67 electrons with spin and two valleys in a two-dimensional parabolic dot

N = 67 electrons with spin and two valleys have H = Σ½(pᵢ² + rᵢ²) + ΣV(rᵢⱼ) on ℝ², in oscillator units, with V = 0.5/r for each of 2211 pair distances r. E is the ground-state energy.

Bounds are rounded outwards (lower ones down, upper ones up), and the constants in the tangent and Onsager bounds in the safe direction. Gaps come from the printed numbers.

Filling shells gives 4 × 1 + 8 × 2 + 12 × 3 + 16 × 4 + 20 × 5 + 7 × 6 = 262 for V = 0, of which 261 is internal. Keeping fractions x of the internal kinetic energy and y of the trap leaves 261√(xy).

Tangent: convexity in r² gives 1/r ≥ 3/(2 × 3.7) − r²/(2 × 3.7³). Over 2211 pairs that uses 67 × 0.5/3.7³ ≤ 0.66137 of the trap, so E ≥ 1 + 261√0.33863 + 1658.25/3.7, at least 601.05.

Pairs: give them 0.1 of the kinetic energy and 0.7 of the trap, as 0.2p²/67 + 0.7r²/134 + 0.5/r each. Its levels are certified to be at least 0.2134 if even and 0.2136 if odd, and the Young diagram [4¹⁶,3] allows the most even pairs, (2211 − 429)/2 = 891. So E ≥ 1 + 261√(0.9 × 0.3) + 891 × 0.2134 + 1320 × 0.2136 ≥ 608.71. Giving them everything, as Hall and Post do, yields 576.06.

Onsager: centre a countercharge 67 on the centre of mass, ρ = 0, with surface density ∝ √(4.75² − ρ²). In the plane its potential is at least 50.25π(1 − ρ²/45.125)/4.75, and its self-energy is 1346.7π/4.75. Spreading each electron on a sphere of radius 4.75/√201 costs at most √201/4.75. As field energy is positive, ΣV + 0.73651 × ½Σρᵢ² ≥ 0.5 × (1336.036 − 199.977) up to rounding, so E ≥ 1 + 261√0.26349 + 568.029, at least 703.00.

From above, average the C(24, 7) determinants of least quanta at internal frequency Ω. By relative quanta q, with 1/r in units of √(πΩ/2):
q | pairs | ⟨1/r⟩ | product
0 | 221.865 | 1 | 221.865
1 | 476.853 | 1/2 | 238.427
2 | 298.123 | 1/2 | 149.062
3 | 445.231 | 3/8 | 166.962
4 | 221.130 | 3/8 | 82.924
5 | 275.370 | 5/16 | 86.053
6 | 112.778 | 5/16 | 35.243
7 | 110.231 | 35/128 | 30.141
8 | 31.955 | 35/128 | 8.738
9 | 16.228 | 63/256 | 3.994
10 | 1.236 | 63/256 | 0.304
The sum is 1023.713, so the energy is 1 + 130.5(Ω + 1/Ω) + 641.517√Ω, and Ω = 0.47 gives E ≤ 779.80.

Relative to the shift 779.80 − 262, the gaps are 35% for the tangent, 33% for pairs and 15% for Onsager, so 703.00 ≤ E ≤ 779.80.

For other N:
N | free | tangent point | tangent bound | radius | Onsager | Ω | upper
33 | 92 | 3 | 189.74 | 3.9 | 209.70 | 0.52 | 241.97
66 | 256 | 3.7 | 586.33 | 4.7 | 685.10 | 0.47 | 760.52
68 | 268 | 3.7 | 615.84 | 4.75 | 721.03 | 0.47 | 799.25
134 | 736 | 4.55 | 1864.78 | 5.85 | 2278.99 | 0.42 | 2456.19